Cluster expansion of a lattice gas on the ABC-stacked triangular lattice: how to share the energy among clusters

The infinite ABC-stacked triangular lattice consists of the integer points (x, y, z) with x − y ≡ z mod 3, with metric R² = x² + xy + y² + 4z². Each site has an occupation n = 0 or 1, and H = Σ V nᵢnⱼ + Σ W nᵢnⱼnₖ + Σ Y nᵢnⱼnₖnₗ − Σ μ nᵢ, counting each pair once, with couplings labelled by symmetry class. W acts on every image of the equilateral triangle (2,−1,0), (0,0,0), (1,1,0) (2 per site). Y acts on every image of the tetrahedron (2,−1,0), (0,0,0), (1,1,0), (1,0,1) (2 per site).

class | R² | example | pairs per site
1 | 3 | (0,0,0) to (1,1,0) | 3
2 | 5 | (0,0,0) to (1,0,1) | 3
4 | 9 | (0,0,0) to (3,0,0) | 3

Bound the ground-state energy per site, E₀, for (V₁, V₂, V₄, W, Y, μ) = (5, −1, 2, 1, −1, 4), (3, −1, 1, −1, 1, 7) and (3, 3, 2, 1, 1, 8).

With spatial averages θ = ⟨n⟩, P = ⟨nᵢnⱼ⟩, T = ⟨nᵢnⱼnₖ⟩ and U = ⟨nᵢnⱼnₖnₗ⟩, the energy per site is E = 3V₁P₁ + 3V₂P₂ + 3V₄P₄ + 2WT + 2YU − μθ. If a cluster's energy ε averages to E over its symmetry images, then E₀ ≥ min ε. Equal shares divide each coefficient by the number of such terms in the cluster. Optimized shares, from a linear program, move weight between terms that are congruent under the lattice's symmetries. Consistent marginals also allow differences of congruent products that are not in H, which average to zero too. Every bound is checked exactly on all states. The clusters need not be nested, and a site's letter also stands for its value.

sites | cluster | terms in θ, P₁, P₂, P₄, T, U | states up to symmetry
7 | a (1,−2,0), b (2,−1,0), c (0,0,0), d (3,0,0), e (1,1,0), f (−1,2,0), g (1,0,1) | 7, 9, 3, 3, 4, 1 | 40
8 | a (2,−1,0), b (0,0,0), c (3,0,0), d (1,1,0), e (0,−1,1), f (−2,0,1), g (1,0,1), k (−1,1,1) | 8, 10, 5, 2, 4, 2 | 88
10 | a (2,−1,0), b (0,0,0), c (3,0,0), d (1,1,0), e (−1,2,0), f (2,2,0), g (0,3,0), k (1,0,1), l (2,1,1), m (0,2,1) | 10, 15, 9, 6, 7, 4 | 208
13 | a (2,0,−1), b (0,1,−1), c (1,2,−1), d (2,−1,0), e (0,0,0), f (3,0,0), g (1,1,0), k (−1,2,0), l (2,2,0), m (0,3,0), o (1,0,1), p (2,1,1), r (0,2,1) | 13, 18, 18, 6, 8, 8 | 828

The 7-site cluster can be checked by hand. The table below lists its states up to symmetry, with their sums of the terms in θ, P₁, P₂, P₄, T, U, and their energies.
For (5, −1, 2, 1, −1, 4), equal shares for (θ, P₁, P₂, P₄, T, U) are (−4/7, 5/3, −1, 2, 1/2, −2), which gives ε₁ ≥ −16/7. Adding (11/7)g + (13/84)(a + d + f) − (19/28)(b + c + e) − (7/24)(ab + ac + bd + cf + de + ef) + (7/12)(bc + be + ce), which averages to 0, gives ε₁′ ≥ −5/4.
For (3, −1, 1, −1, 1, 7), equal shares are (−1, 1, −1, 1, −1/2, 2), which gives ε₂ ≥ −4. Adding 3g + (1/7)(a + d + f) − (8/7)(b + c + e) − (5/14)(ab + ac + bd + cf + de + ef) + (5/7)(bc + be + ce) + (1/14)(abc + bde + cef) − (3/14)bce, which averages to 0, gives ε₂′ ≥ −18/7.
For (3, 3, 2, 1, 1, 8), equal shares are (−8/7, 1, 3, 2, 1/2, 2), which gives ε₃ ≥ −32/7. Adding (9/14)g + (9/14)(a + d + f) − (6/7)(b + c + e) − (1/2)(ab + ac + bd + cf + de + ef) + (bc + be + ce), which averages to 0, gives ε₃′ ≥ −2.

abcdefg | sums of its terms | 42ε₁ | 24ε₁′ | 2ε₂ | 14ε₂′ | 14ε₃ | 2ε₃′
0000000 | 0, 0, 0, 0, 0, 0 | 0 | 0 | 0 | 0 | 0 | 0
0000001 | 1, 0, 0, 0, 0, 0 | −24 | 24 | −2 | 28 | −16 | −1
0000010 | 1, 0, 0, 0, 0, 0 | −24 | −10 | −2 | −12 | −16 | −1
0000011 | 2, 0, 0, 0, 0, 0 | −48 | 14 | −4 | 16 | −32 | −2
0000100 | 1, 0, 0, 0, 0, 0 | −24 | −30 | −2 | −30 | −16 | −4
0000101 | 2, 0, 1, 0, 0, 0 | −90 | −30 | −6 | −16 | 10 | 1
0000110 | 2, 1, 0, 0, 0, 0 | 22 | −7 | −2 | −33 | −18 | −4
0000111 | 3, 1, 1, 0, 0, 0 | −44 | −7 | −6 | −19 | 8 | 1
0001010 | 2, 0, 0, 0, 0, 0 | −48 | −20 | −4 | −24 | −32 | −2
0001011 | 3, 0, 0, 0, 0, 0 | −72 | 4 | −6 | 4 | −48 | −3
0001110 | 3, 2, 0, 0, 0, 0 | 68 | 16 | −2 | −36 | −20 | −4
0001111 | 4, 2, 1, 0, 0, 0 | 2 | 16 | −6 | −22 | 6 | 1
0010100 | 2, 1, 0, 0, 0, 0 | 22 | −6 | −2 | −36 | −18 | −4
0010101 | 3, 1, 2, 0, 0, 0 | −86 | −30 | −8 | −36 | 50 | 7
0010110 | 3, 3, 0, 0, 1, 0 | 159 | 62 | −1 | −36 | 1 | −2
0010111 | 4, 3, 2, 0, 1, 0 | 51 | 38 | −7 | −36 | 69 | 9
0011000 | 2, 0, 0, 1, 0, 0 | 36 | 8 | −2 | −28 | −4 | −1
0011001 | 3, 0, 1, 1, 0, 0 | −30 | 8 | −6 | −14 | 22 | 4
0011010 | 3, 1, 0, 1, 0, 0 | 82 | 31 | −2 | −31 | −6 | −1
0011011 | 4, 1, 1, 1, 0, 0 | 16 | 31 | −6 | −17 | 20 | 4
0011100 | 3, 2, 0, 1, 0, 0 | 152 | 65 | 0 | −25 | 8 | 0
0011101 | 4, 2, 2, 1, 0, 0 | 44 | 41 | −6 | −25 | 76 | 11
0011110 | 4, 4, 0, 1, 1, 0 | 289 | 133 | 1 | −25 | 27 | 2
0011111 | 5, 4, 2, 1, 1, 0 | 181 | 109 | −5 | −25 | 95 | 13
0110100 | 3, 3, 0, 0, 1, 0 | 159 | 84 | −1 | −28 | 1 | 1
0110101 | 4, 3, 3, 0, 1, 1 | −75 | −12 | −5 | −14 | 139 | 22
0110110 | 4, 5, 0, 1, 2, 0 | 380 | 200 | 2 | −14 | 48 | 7
0110111 | 5, 5, 3, 1, 2, 1 | 146 | 104 | −2 | 0 | 186 | 28
0111010 | 4, 3, 0, 2, 0, 0 | 282 | 136 | 2 | −14 | 34 | 4
0111011 | 5, 3, 2, 2, 0, 0 | 174 | 112 | −4 | −14 | 102 | 15
0111110 | 5, 7, 0, 2, 3, 0 | 601 | 316 | 5 | 0 | 95 | 13
0111111 | 6, 7, 3, 2, 3, 1 | 367 | 220 | 1 | 14 | 233 | 34
1001010 | 3, 0, 0, 0, 0, 0 | −72 | −30 | −6 | −36 | −48 | −3
1001011 | 4, 0, 0, 0, 0, 0 | −96 | −6 | −8 | −8 | −64 | −4
1001110 | 4, 2, 0, 1, 0, 0 | 128 | 54 | −2 | −34 | −8 | −1
1001111 | 5, 2, 1, 1, 0, 0 | 62 | 54 | −6 | −20 | 18 | 4
1011110 | 5, 5, 0, 2, 1, 0 | 419 | 204 | 3 | −14 | 53 | 6
1011111 | 6, 5, 2, 2, 1, 0 | 311 | 180 | −3 | −14 | 121 | 17
1111110 | 6, 9, 0, 3, 4, 0 | 822 | 432 | 8 | 14 | 142 | 19
1111111 | 7, 9, 3, 3, 4, 1 | 588 | 336 | 4 | 28 | 280 | 40

For (5, −1, 2, 1, −1, 4), take particles only at (0,0,0), with periods (1,0,1), (3,−2,−1), (1,2,−1) (4-site cell, space group C2/m). Its moments (θ, P₁, P₂, P₄, T, U) are (1/4, 0, 1/12, 0, 0, 0), so E₀ ≤ −5/4. The table gives a lowest state of each cluster under equal shares, and its lower bounds. Gaps, in brackets, are relative to the ordering energy (a uniformly random configuration’s energy minus this one’s), 21/8 + 5/4 = 31/8. Consistent marginals gain nothing over optimized shares on these clusters.

sites | lowest state | equal | optimized
7 | 1001011 | −16/7 (27%) | −5/4
8 | 00010010 | −8/5 (9.0%) | −5/4
10 | 0010100001 | −23/15 (7.3%) | −5/4
13 | 0010100010010 | −61/39 (8.1%) | −5/4

So E₀ = −5/4. On 7 sites equal shares pick 1001011, which, averaged over the cluster's symmetries, gives ⟨b⟩ = 0 but ⟨g⟩ = 1, although these are congruent.

For (3, −1, 1, −1, 1, 7), take particles only where x + z ≡ 0 mod 2 (2-site cell, space group C2/m). Its moments are (1/2, 1/6, 1/3, 1/6, 0, 0), so E₀ ≤ −5/2. Gaps, in brackets, are relative to the ordering energy, −11/8 + 5/2 = 9/8. Consistent marginals gain nothing over optimized shares on these clusters.

sites | lowest state | equal | optimized
7 | 0010101 | −4 (133%) | −18/7 (6.3%)
8 | 01010011 | −7/2 (89%) | −18/7 (6.3%)
10 | 0011100011 | −91/30 (47%) | −5/2
13 | 0110101010110 | −121/39 (54%) | −5/2

So E₀ = −5/2.

For (3, 3, 2, 1, 1, 8), take particles only at (0,0,0), with periods (2,0,−1), (2,−2,1), (0,2,1) (4-site cell, space group R-3m). Its moments are (1/4, 0, 0, 0, 0, 0), so E₀ ≤ −2. Gaps, in brackets, are relative to the ordering energy, 19/8 + 2 = 35/8. Consistent marginals gain nothing over optimized shares on these clusters.

sites | lowest state | equal | optimized
7 | 1001011 | −32/7 (59%) | −2
8 | 00110101 | −11/5 (4.6%) | −2
10 | 0010100100 | −12/5 (9.1%) | −2
13 | 0010010100100 | −32/13 (11%) | −2

So E₀ = −2.

The linear programs for the two largest clusters took 0.09 s on 10 sites and 0.3 s on 13 sites.